Choosing N-representability conditions beyond P, Q and G: 6 electrons in 7 orbitals of the benzenium ion with its C3–H9 bond stretched to 1.55 Å

The benzenium ion (C₆H₇⁺, SMILES C1=C[CH+]C=CC1, with its heavy atoms numbered from the left), with its C3–H9 bond stretched from 1.08 to 1.55 Å. Bond lengths in Å: C1–C2, C4–C5 1.37; C2–C3, C3–C4 1.40. We keep 6 electrons in 7 localized RHF/6-31G orbitals, and freeze the other 36. Filled in the mean field: 1 = σ(C4–C5), 2 = π(C1–C2–C3), 3 = π(C3–C4–C5). Empty: 4 = π*(C1–C2), 5 = π*(C4–C5), 6 = π*(C2–C3–C4), 7 = σ*(C4–C5).

H = Σ h_pq E_pq + ½ Σ (pq|rs)(E_pq E_rs − δ_qr E_ps), where E_pq = a_p†a_q + b_p†b_q, and a and b annihilate up and down electrons. Our bounds are for this finite model, defined by these rounded integrals, with h_pq = h_qp, (pq|rs) = (qp|rs) = (rs|pq) and all others zero. Repulsion integrals under 15 were replaced by their mean field. All energies are in millihartree.
h11 = −3142, h22 = −1901, h33 = −2354, h44 = −1515, h55 = −2083, h66 = −1783, h77 = −1891, h17 = −57, h23 = −53, h24 = 30, h25 = −67, h26 = 70, h34 = −89, h35 = −1, h36 = −144, h45 = −18, h46 = −123, h56 = 1
(11|11) = 749, (11|22) = 215, (11|33) = 466, (11|44) = 208, (11|55) = 505, (11|66) = 304, (11|77) = 677, (22|22) = 409, (22|33) = 227, (22|44) = 408, (22|55) = 210, (22|66) = 332, (22|77) = 212, (33|33) = 409, (33|44) = 210, (33|55) = 408, (33|66) = 332, (33|77) = 457, (44|44) = 494, (44|55) = 209, (44|66) = 271, (44|77) = 205, (55|55) = 494, (55|66) = 271, (55|77) = 510, (66|66) = 496, (66|77) = 308, (77|77) = 665
(13|13) = 49, (15|15) = 25, (17|17) = 149, (24|24) = 108, (26|26) = 62, (35|35) = 108, (36|36) = 62, (37|37) = 22, (46|46) = 21, (56|56) = 21, (57|57) = 38
(11|25) = 36, (11|26) = −28, (11|34) = 42, (11|35) = −15, (11|36) = 89, (11|46) = 24, (11|56) = 37, (22|24) = −30, (22|25) = −31, (22|26) = 45, (22|34) = −22, (22|36) = −39, (22|46) = −35, (22|56) = −18, (33|17) = 29, (33|25) = 22, (33|26) = −39, (33|34) = 31, (33|35) = 30, (33|36) = 45, (33|46) = 18, (33|56) = 35, (44|23) = −16, (44|24) = 48, (44|25) = −32, (44|26) = 64, (44|34) = −38, (44|36) = −21, (44|46) = −20, (44|56) = −18, (55|17) = −40, (55|23) = −16, (55|25) = 38, (55|26) = −21, (55|34) = 32, (55|35) = −48, (55|36) = 64, (55|46) = 18, (55|56) = 20, (66|17) = 45, (66|23) = 45, (66|24) = −58, (66|26) = −66, (66|35) = 58, (66|36) = −66, (66|45) = 20, (77|25) = 36, (77|26) = −30, (77|34) = 41, (77|36) = 85, (77|46) = 24, (77|56) = 42
(13|16) = 22, (13|57) = 38, (15|37) = 21, (16|57) = 16, (17|35) = 96, (17|45) = 18, (17|56) = 35, (23|24) = −18, (23|26) = −19, (23|35) = 18, (23|36) = −19, (24|34) = −15, (24|45) = −20, (24|46) = 36, (25|35) = −15, (26|36) = 20, (26|46) = −22, (35|45) = 20, (35|56) = 36, (36|56) = 22

How cheaply can we bound the energy E of the lowest singlet to within 0.3? The variational 2-RDM (two-electron reduced density matrix) lower bound, or bootstrap, is a semidefinite program. Its unknowns are the one- and two-body moments (expectation values), and it minimizes ⟨H⟩ under conditions that the true state meets. The moments that it finds, the minimizer, need not be those of any state. They can be taken real, and averaged over spin rotations and the changes of orbitals' signs that leave H unchanged. We start with the sum rules ⟨N⟩ = 6, ⟨E_pq N⟩ = 6⟨E_pq⟩ and ⟨S²⟩ = 0, and with ⟨O†O⟩ ≥ 0 for every O that removes two electrons (the P condition), adds two (Q) or moves one (G). At each step we try further conditions, going on to larger ones, up to a limit, if none gains much. We shortlist them by their results, and from that list keep the cheapest that meets the target, or else the cheapest that gains at least two thirds as much as the best.

For orbital 1, say, α1 = a1†a1, β1 = b1†b1, α1′ = 1 − α1, n1 = E11, m1 = 2 − n1, S1 is its spin, and z1, s1 and d1 project on zero, single and double occupation. A configuration lists the number of electrons in each orbital. The upper bound comes from a trial state, here the lowest singlet eigenvector, at −9759.313. Its main configurations, with their weights rounded down, are 2220000 93.1%, 2022000 2.0%, 2200200 1.8%, 1210101 0.74%, 2020020 0.40%, 2200020 0.35%. Numbers are computed in floating point unless they are called proved. Proved bounds are rounded outwards. Unproved energies and gains can be off by 1 in their last digit, as we round them so that they add up. Working uses the printed numbers, an expectation value given without working uses the unrounded moments, and a 0 may be a small number rounded.

Step 1. P, Q and G give −9767.263, which leaves a gap of 7.950. We show a few of the moments, rounded, in units of 10⁻⁴. We mostly pick ones that differ a lot from the trial state's, or that a test below depends on.
moment | meaning | trial state | minimizer
d7 | σ*(C4–C5) doubly occupied | 33 | 46
n6 | electrons in π*(C2–C3–C4) | 214 | 438
z1 | σ(C4–C5) empty | 34 | 49
m2m3 | holes in π(C1–C2–C3) times holes in π(C3–C4–C5) | 82 | 612
S1·S5 | spin correlation of σ(C4–C5) and π*(C4–C5) | 18 | 38
S5·S7 | spin correlation of π*(C4–C5) and σ*(C4–C5) | −28 | −38
E63² | a pair from π(C3–C4–C5) to π*(C2–C3–C4) | −1183 | −1902
Against the trial state, the minimizer changes the terms of H that move no electrons by +18.24. Among the others, it saves most on moving a pair from π(C3–C4–C5) to π*(C2–C3–C4) (−4.45), then a pair from π(C1–C2–C3) to π*(C2–C3–C4) (−3.02), then two electrons from σ(C4–C5) and π(C3–C4–C5) to π*(C4–C5) and σ*(C4–C5) (−2.93).
With K = n4 + n5 + n6 + n7 electrons excited, ⟨K(K − 1)⟩/⟨K⟩ would be 1 for double excitations alone. It is 1.06 in the trial state and 1.75 in the minimizer, whose excitations come in larger bunches.

Erdahl's T1 condition is ⟨O†O + OO†⟩ ≥ 0 for any sum O of products of three annihilators. The three-body terms cancel. T2 is like T1, but for products of a creator followed by two annihilators. The negative eigenvalues of the whole T1 matrix, over spin orbitals, add up to −1701 in those units, with most weight on products of the orbitals 246 (13%), 127 (7%), 135 (7%) and 335 (6%). Those of T2 add up to −8070, led by 2†23 (3%), 3†24 (3%), 6†35 (2%) and 2†24 (2%).

To find the numbered tests, we scan thousands of simple inequalities at the minimizer, and pick a few that it breaks, favouring short ones with a large estimated gain.

(1) The spin of π*(C4–C5) can couple to σ(C4–C5) only while that holds one electron, and S1·S5 is −¾ in a singlet and ¼ in a triplet. So S1·S5 ≤ ¼ s1.
⟨¼ s1 − S1·S5⟩ = ¼(81) − 38 = −17.75, which is impossible. The trial state gives 2.6.

(2) The spin of σ*(C4–C5) can't pair fully with σ(C4–C5) and π*(C4–C5) at once. They have spin j ≤ 1, and its product with a spin ½ is at least −(j + 1)/2. So S7·(S1 + S5) ≥ −s7.
⟨s7 + S1·S7 + S5·S7⟩ = 74 + (−54) + (−38) = −18, which is impossible. The trial state gives 2.7.

T2′ extends T2 by letting each of its two squares add its own single annihilators, on any of the same orbitals, to O. Braces limit O to some orbitals. Three sets in braces give the orbitals for each of O's three factors. Doublet or quartet limits O to that spin. We can ask that a few orbitals have a positive reduced density matrix, with only the electron numbers and spins that the other orbitals can complete. Its higher moments are new unknowns, shared with any other condition on those orbitals.
A condition's cost is its number of Lagrange multipliers: one for an equation or inequality, and r(r + 1)/2 for each spin block with r rows, which makes 3724 for P, Q and G. Its least eigenvalue is that of its matrix at the current minimizer, in the moments' units, with a row for each distinct product of operators. Its gain is the rise in the bound when we add it and solve again. A density matrix has a row for each allowed state. Higher moments are chosen to make the least eigenvalue as large as possible, even where kept conditions share them.
To search for good orbitals for a type of condition, we estimate the gains of many choices, solve with up to three of the most promising, and list the best. Other candidates may just take the orbitals of a numbered test. In all we solve with 17 conditions, and list 10.
condition | cost | least eigenvalue | gain
(1) alone | 1 | – | 0.174
(2) alone | 1 | – | 0.149
(1) for every choice of orbitals | 42 | – | 0.195
quartet T2 on {1,5,7} | 45 | −13 | 0.302
density matrix of {2,3,6} | 105 | −4.3 | 1.145
density matrix of {1,5,7} | 105 | −2.4 | 0.931
T2′ on {1,7}†{5}{1,7} | 115 | −24 | 0.355
density matrices of all pairs | 315 | −8.9 | 0.195
doublet T2 on {2,4,6}†{2,3}{2,3,4,6} | 666 | −56 | 0.486
T1 on {2,3,6}{4,5,6}{2,3,4,5} | 721 | −100 | 3.482
We keep T1 on {2,3,6}{4,5,6}{2,3,4,5}, and the gap falls to 4.468.

Step 2.
moment | meaning | trial state | minimizer
z1 | σ(C4–C5) empty | 34 | 47
m2n5 | holes in π(C1–C2–C3) times electrons in π*(C4–C5) | 66 | 295
S1·S5 | spin correlation of σ(C4–C5) and π*(C4–C5) | 18 | 37
S3·S7 | spin correlation of π(C3–C4–C5) and σ*(C4–C5) | 18 | 32
E51E73 | electrons from σ(C4–C5) to π*(C4–C5) and from π(C3–C4–C5) to σ*(C4–C5) | 233 | 17
⟨K(K − 1)⟩/⟨K⟩ is 1.50, against 1.06 in the trial state.

The negative eigenvalues of T1 add up to −524, led by 157 (16%), 137 (13%), 135 (11%) and 155 (6%). Those of T2 add up to −3617, led by 3†15 (4%), 3†35 (3%), 5†37 (3%) and 5†35 (3%).

(3) W = 3 S1·S7 − 5 S1·S5 vanishes unless σ(C4–C5) has an unpaired electron. If only orbital 7 has one too, W ≥ −9/4, and if only 5 has, W ≥ −5/4. If both have, W is −½ in the quartet and −3 or 4 in the doublets. So W ≥ −3 s1.
⟨3 s1 + 3 S1·S7 − 5 S1·S5⟩ = 3(74) + 3(−53) − 5(37) = −122, which is impossible. The trial state gives 5.7.

(4) This tests the spins and occupations of σ(C4–C5), π(C3–C4–C5) and σ*(C4–C5) with the T2 operators u = b1†a1a3 and v = b7†a3a7, writing (u,v) for ⟨u†v + vu†⟩.
(u,u) = ⟨α1β1′α3 + α1′β1α3′⟩ = ⟨½ m1 − z1 + ⅔ S1·S3⟩ = ½(168) − 47 + ⅔(−44) ≈ 7.7
(v,v) = ⟨α3α7β7′ + α3′α7′β7⟩ = ⟨½ n7 − d7 + ⅔ S3·S7⟩ = ½(168) − 47 + ⅔(32) ≈ 58
(u,v) = ⟨a1†b7†b1a7⟩ = ⟨−⅔ S1·S7⟩ = −⅔(−53) ≈ 35
For O = 3u − 2v, (O,O) = 9(7.7) + 4(58) − 12(35) ≈ −119, which is impossible. The trial state gives 4.

(5) The spin of π(C3–C4–C5) can couple to σ*(C4–C5) only while that holds one electron. So S3·S7 ≤ ¼ s7.
⟨¼ s7 − S3·S7⟩ = ¼(74) − 32 = −13.5, which is impossible. The trial state gives 2.4.

We solve with 16 conditions, and list 10.
condition | cost | least eigenvalue | gain
(3) alone | 1 | – | 0.267
(4) with any coefficients | 3 | −10 | 0.258
density matrix of {3,7} | 15 | −6.8 | 0.139
density matrix of {1,3,7} | 105 | −1.8 | 0.989
density matrix of {1,5,7} | 105 | −2.4 | 1.030
T2 on {1,7}†{1,7}{3,5} | 172 | −28 | 0.905
(3) for every choice of orbitals | 210 | – | 0.446
T1 on {1}{1,3,5,7}{2,3,5,7} | 211 | −27 | 1.039
T1 on {1,3,5,7} | 220 | −26 | 0.880
doublet T2 on {1,3,7}†{1,7}{5,7} | 231 | −25 | 0.331
We keep the density matrix of {1,5,7}, and the gap falls to 3.438.

Step 3.
moment | meaning | trial state | minimizer
d7 | σ*(C4–C5) doubly occupied | 33 | 42
m2m3 | holes in π(C1–C2–C3) times holes in π(C3–C4–C5) | 82 | 282
m2n5 | holes in π(C1–C2–C3) times electrons in π*(C4–C5) | 66 | 292
S3·S7 | spin correlation of π(C3–C4–C5) and σ*(C4–C5) | 18 | 30
E63² | a pair from π(C3–C4–C5) to π*(C2–C3–C4) | −1183 | −1393
⟨K(K − 1)⟩/⟨K⟩ is 1.49, against 1.06 in the trial state.

The negative eigenvalues of T1 add up to −467, led by 135 (14%), 137 (12%), 157 (6%) and 167 (6%). Those of T2 add up to −3417, led by 3†35 (4%), 6†35 (3%), 5†35 (3%) and 5†37 (3%).

(6) W = S1·S7 − S3·S7 vanishes unless σ*(C4–C5) has an unpaired electron. If only orbital 1 has one too, W ≥ −¾, and if only 3 has, W ≥ −¼. If both have, W is 0 in the quartet and ±½√3 in the doublets. So, rounding down, W ≥ −⅞ s7.
⟨⅞ s7 + S1·S7 − S3·S7⟩ = ⅞(80) + (−52) − 30 = −12, which is impossible. The trial state gives 3.4. Mixing in 12/15.4 ≈ 78% of the trial state would repair it, so alone it can close at most that much of the gap.

We solve with 23 conditions, and list 11.
condition | cost | least eigenvalue | gain
(6) alone | 1 | – | 0.115
doublet T2 on {1,7}†{1,7}{3,5} | 136 | −17 | 0.293
T1 on {1}{1,3,5,7}{2,3,5,7} | 211 | −25 | 0.409
T2 on {3,5,7}†{7}{1,3,5} | 216 | −10 | 0.186
T1 on {1,3,5,7} | 220 | −18 | 0.299
density matrices of all pairs | 315 | −5.2 | 0.074
T2′ on {1,7}†{1,7}{2,3,5} | 673 | −23 | 0.366
T1 on {1,6,7}{3,5,7}{1,3,5,6} | 721 | −20 | 0.636
T1 on {1,3,5,6,7} | 875 | −20 | 0.647
density matrix of {2,3,4,6} | 902 | −0.64 | 0.937
T2′ on {1,3,5,7}†{1,7}{1,3,5,7} | 1806 | −27 | 0.467
We keep T1 on {1,6,7}{3,5,7}{1,3,5,6}, and the gap falls to 2.802.

Step 4.
moment | meaning | trial state | minimizer
m1m2 | holes in σ(C4–C5) times holes in π(C1–C2–C3) | 9 | 148
m2m3 | holes in π(C1–C2–C3) times holes in π(C3–C4–C5) | 82 | 290
m2n5 | holes in π(C1–C2–C3) times electrons in π*(C4–C5) | 66 | 292
E52m1 | an electron from π(C1–C2–C3) to π*(C4–C5), times holes in σ(C4–C5) | −3 | 33
E71E53 | electrons from σ(C4–C5) to σ*(C4–C5) and from π(C3–C4–C5) to π*(C4–C5) | −1598 | −1674
Against the trial state, the minimizer changes the terms of H that move no electrons by +7.90. Among the others, it saves most on moving two electrons from σ(C4–C5) and π(C3–C4–C5) to π*(C4–C5) and σ*(C4–C5) (−1.63), then a pair from π(C3–C4–C5) to π*(C2–C3–C4) (−1.06), then an electron from π(C3–C4–C5) to π*(C2–C3–C4) (−1.05).
⟨K(K − 1)⟩/⟨K⟩ is 1.57, against 1.06 in the trial state.

The negative eigenvalues of T2 add up to −3002, led by 3†35 (3%), 5†35 (3%), 6†35 (3%) and 4†24 (2%).

(7) This tests the amplitude for moving an electron from π(C1–C2–C3) to π(C3–C4–C5) with the T2 operators u = b2†a1a7, v = b3†a1a7 and w = b5†a1a7.
(u,u) = ⟨α1β2′α7 + α1′β2α7′⟩ = ⟨½ m1 − ¼ m1m2 − ¼ m1n7 + ¼ m2n7 + ⅓ S1·S2 + ⅓ S1·S7 + ⅓ S2·S7⟩ = 6
(v,v) = ⟨α1β3′α7 + α1′β3α7′⟩ = ⟨½ m1 − ¼ m1m3 − ¼ m1n7 + ¼ m3n7 + ⅓ S1·S3 + ⅓ S1·S7 + ⅓ S3·S7⟩ = 4
(w,w) = ⟨α1β5′α7 + α1′β5α7′⟩ = ⟨½ n7 + ¼ m1n5 − ¼ m1n7 − ¼ n5n7 + ⅓ S1·S5 + ⅓ S1·S7 + ⅓ S5·S7⟩ = 7
(u,v) = ⟨b3†b2α1′ − b3†b2α7⟩ = ⟨⅓ E32m1 − ⅓ E32n7 − ⅙ E31E12 − ⅙ E72E37⟩ = 13
(u,w) = ⟨b5†b2α1′ − b5†b2α7⟩ = ⟨⅓ E52m1 − ⅓ E52n7 − ⅙ E51E12 − ⅙ E72E57⟩ = 13
(v,w) = ⟨b5†b3α1′ − b5†b3α7⟩ = ⟨⅓ E53m1 − ⅓ E53n7 − ⅙ E51E13 − ⅙ E73E57⟩ = 0
For O = u − v − w, (O,O) = 6 + 4 + 7 − 2(13) − 2(13) + 2(0) = −35, which is impossible. The trial state gives 11.6.

We solve with 11 conditions, and list 6.
condition | cost | least eigenvalue | gain
(7) with any coefficients | 6 | −13 | 0.050
T2 on {2,3,5}†{1}{7} | 27 | −13 | 0.056
density matrices of all pairs | 315 | −0.40 | 0.002
T2 on {1,2,3,5,6,7}†{7}{1,5} | 378 | −18 | 0.137
quartet T2 on {2,3,4,5,6} | 1275 | −29 | 0.787
doublet T2 on {2,3,4,5,6}†{5,6}{2,3,5,6} | 1830 | −17 | 0.157
We keep quartet T2 on {2,3,4,5,6}, and the gap falls to 2.015.

Step 5.
moment | meaning | trial state | minimizer
m1m2 | holes in σ(C4–C5) times holes in π(C1–C2–C3) | 9 | 190
m1m3 | holes in σ(C4–C5) times holes in π(C3–C4–C5) | 90 | 132
m2n7 | holes in π(C1–C2–C3) times electrons in σ*(C4–C5) | 9 | 176
E71E53 | electrons from σ(C4–C5) to σ*(C4–C5) and from π(C3–C4–C5) to π*(C4–C5) | −1598 | −1665
E73E67 | electrons from π(C3–C4–C5) to σ*(C4–C5) and from σ*(C4–C5) to π*(C2–C3–C4) | 6 | 28
⟨K(K − 1)⟩/⟨K⟩ is 1.46, against 1.06 in the trial state.

The negative eigenvalues of T1 add up to −422, led by 237 (12%), 135 (11%), 145 (10%) and 124 (7%). Those of T2 add up to −2376, led by 2†14 (4%), 1†23 (3%), 7†17 (3%) and 3†14 (3%).

(8) This tests the amplitude for moving two electrons from π(C3–C4–C5) and π*(C4–C5) to σ(C4–C5) and σ*(C4–C5) with the T2 operators u = a3†a1a7, v = b3†a1b7, w = a6†a1a7 and x = b7†b5a7.
(u,u) = ⟨α1α3′α7 + α1′α3α7′⟩ = ⟨½ m1 − ¼ m1m3 − ¼ m1n7 + ¼ m3n7 − ⅓ S1·S3 + ⅓ S1·S7 − ⅓ S3·S7⟩ = 12
(v,v) = ⟨α1β3′β7 + α1′β3β7′⟩ = ⟨½ m1 − ¼ m1m3 − ¼ m1n7 + ¼ m3n7 + ⅓ S1·S3 − ⅓ S1·S7 − ⅓ S3·S7⟩ = 25
(w,w) = ⟨α1α6′α7 + α1′α6α7′⟩ = ⟨½ n7 + ¼ m1n6 − ¼ m1n7 − ¼ n6n7 − ⅓ S1·S6 + ⅓ S1·S7 − ⅓ S6·S7⟩ = 9
(x,x) = ⟨β5α7β7′ + β5′α7′β7⟩ = ⟨½ n7 − d7 − ⅔ S5·S7⟩ = 63
(u,v) = ⟨a3†b7†b3a7⟩ = ⟨−⅔ S3·S7⟩ = −15
(u,w) = ⟨a6†a3α1′ − a6†a3α7⟩ = ⟨⅙ E63m1 − ⅙ E63n7 + ⅙ E61E13 + ⅙ E73E67⟩ = 5
(u,x) = ⟨a1†b7†b5a3⟩ = ⟨⅓ E13E75 + ⅙ E73E15⟩ = −17
(v,w) = ⟨a6†b7†b3a7⟩ = ⟨⅙ E63n7 + ⅓ E73E67⟩ = 3
(v,x) = 0
(w,x) = ⟨a6†b5†b7a1⟩ = ⟨⅙ E51E67 + ⅓ E61E57⟩ = 0
For O = 4u + 2v − 2w + x, (O,O) = 16(12) + 4(25) + 4(9) + 63 + 16(−15) − 16(5) + 8(−17) − 8(3) + 4(0) − 4(0) = −89, which is impossible. The trial state gives 46. So alone it can close at most 89/135 ≈ 66% of the gap.

We solve with 21 conditions, and list 12. From a long list like this one we also drop some at random, but never the best of all.
condition | cost | least eigenvalue | gain
(8) alone | 1 | – | 0.022
(8) with any coefficients | 10 | −3.8 | 0.023
density matrices of all pairs | 315 | −0.23 | 0.000
T2′ on {1,2,3,4,6}†{7}{1,3} | 583 | −9.2 | 0.053
T1 on {1,2,3,5,7} | 875 | −13 | 0.185
density matrix of {2,3,4,6} | 902 | −0.23 | 0.416
doublet T2 on {2,3,4,5,6}†{5,6}{2,3,5,6} | 1830 | −0.66 | 0.001
T1 on {1,2,3,5,6,7} | 2695 | −24 | 0.404
T2 on {1,2,3,5,6,7}†{1,3,7}{1,3,5,7} | 4761 | −19 | 0.338
all of T1 | 6958 | −32 | 0.750
quartet T2 on {1,2,3,5,6,7}†{1,3,4,5,6,7}{2,3,4,5,6,7} | 8001 | −20 | 0.501
T2′ on {1,2,3,5,7}†{3,5,7}{1,2,5,6} | 9668 | −20 | 0.359
The last addition has cut the gain of doublet T2 on {2,3,4,5,6}†{5,6}{2,3,5,6} from 0.157 to 0.001. We keep all of T1, and the gap falls to 1.265.

Step 6.
moment | meaning | trial state | minimizer
m1m2 | holes in σ(C4–C5) times holes in π(C1–C2–C3) | 9 | 51
m2m3 | holes in π(C1–C2–C3) times holes in π(C3–C4–C5) | 82 | 137
m2n5 | holes in π(C1–C2–C3) times electrons in π*(C4–C5) | 66 | 120
E63 | an electron from π(C3–C4–C5) to π*(C2–C3–C4) | 143 | 133
E71E53 | electrons from σ(C4–C5) to σ*(C4–C5) and from π(C3–C4–C5) to π*(C4–C5) | −1598 | −1649

The negative eigenvalues of T2 add up to −383, led by 5†35 (5%), 7†17 (5%), 3†15 (4%) and 5†37 (4%).

We solve with 9 conditions, and list 6.
condition | cost | least eigenvalue | gain
density matrix of {2,3,4,6} | 902 | −0.15 | 0.262
quartet T2 on {1,3,5,6,7} | 1275 | −0.96 | 0.025
quartet T2 on {2,3,5,6,7}†{1,3,4,5,6,7}{2,3,4,5,6,7} | 5565 | −3.2 | 0.143
quartet T2 on {1,2,3,5,6,7}†{1,3,4,5,6,7}{2,3,4,5,6,7} | 8001 | −3.4 | 0.171
T2′ on {1,2,3,5,6,7}†{1,3,5,6}{3,5,6,7} | 13155 | −14 | 0.205
T2′ on {1,2,3,4,5,6,7}†{3,5,6,7}{1,2,5,6,7} | 31647 | −20 | 0.503
We keep T2′ on {1,2,3,4,5,6,7}†{3,5,6,7}{1,2,5,6,7}, and the gap falls to 0.762.

Step 7.
moment | meaning | trial state | minimizer
m1m2 | holes in σ(C4–C5) times holes in π(C1–C2–C3) | 9 | 35
m1n4 | holes in σ(C4–C5) times electrons in π*(C1–C2) | 7 | 29
n4n7 | electrons in π*(C1–C2) times electrons in σ*(C4–C5) | 7 | 31
E63² | a pair from π(C3–C4–C5) to π*(C2–C3–C4) | −1183 | −1232
E71E53 | electrons from σ(C4–C5) to σ*(C4–C5) and from π(C3–C4–C5) to π*(C4–C5) | −1598 | −1622
Against the trial state, the minimizer changes the terms of H that move no electrons by +2.44. Among the others, it saves most on moving two electrons from σ(C4–C5) and π(C3–C4–C5) to π*(C4–C5) and σ*(C4–C5) (−0.52), then a pair from π(C3–C4–C5) to π*(C2–C3–C4) (−0.30), then an electron from π(C3–C4–C5) to π*(C2–C3–C4) (−0.22).

The negative eigenvalues of T2 add up to −85, led by 6†66 (5%), 6†36 (5%), 5†35 (4%) and 4†24 (4%).

condition | cost | least eigenvalue | gain
density matrix of {2,3,4,6} | 902 | −0.11 | 0.188
quartet T2 | 10878 | −1.7 | 0.063
doublet T2 on {1,2,3,4,5,6,7}†{2,3,4,6,7}{2,3,4,5,6,7} | 30135 | −4.8 | 0.104
T2′ on {1,2,3,4,5,6}†{2,3,4,5,6,7}{2,3,4,5,6,7} | 30660 | −11 | 0.325
We keep T2′ on {1,2,3,4,5,6}†{2,3,4,5,6,7}{2,3,4,5,6,7}, and the gap falls to 0.437.

In one more step we solve with 7 conditions, but the one that we would keep narrows the gap by only 9%. We stop without it.

These seven additions cost 72087, and fall short of the target. Leaving out each addition in turn would lose 0.000, 0.000, 0.000, 0.000, 0.049, 0.173 and 0.325. For comparison, P, Q and G would leave 1.921 with all of T1 at a cost of 6958, or 0.264 with all of T2′ at a cost of 74781.

For the conditions that we kept, the Lagrange multipliers write H as a constant plus terms with nonnegative expectation values (a sum-of-squares certificate, too long to print). Rounding them and the trial state, checking in exact arithmetic and rounding the result outwards proves −9759.751 ≤ E ≤ −9759.313.
Evaluating the certificate in the trial state shows where the remaining gap is, rounded so as to add up: 0.031 in P, 0.095 in G, 0.046 in all of T1, 0.116 in T2′ on {1,2,3,4,5,6,7}†{3,5,6,7}{1,2,5,6,7} and 0.149 in T2′ on {1,2,3,4,5,6}†{2,3,4,5,6,7}{2,3,4,5,6,7}. The other conditions have under 0.001 each.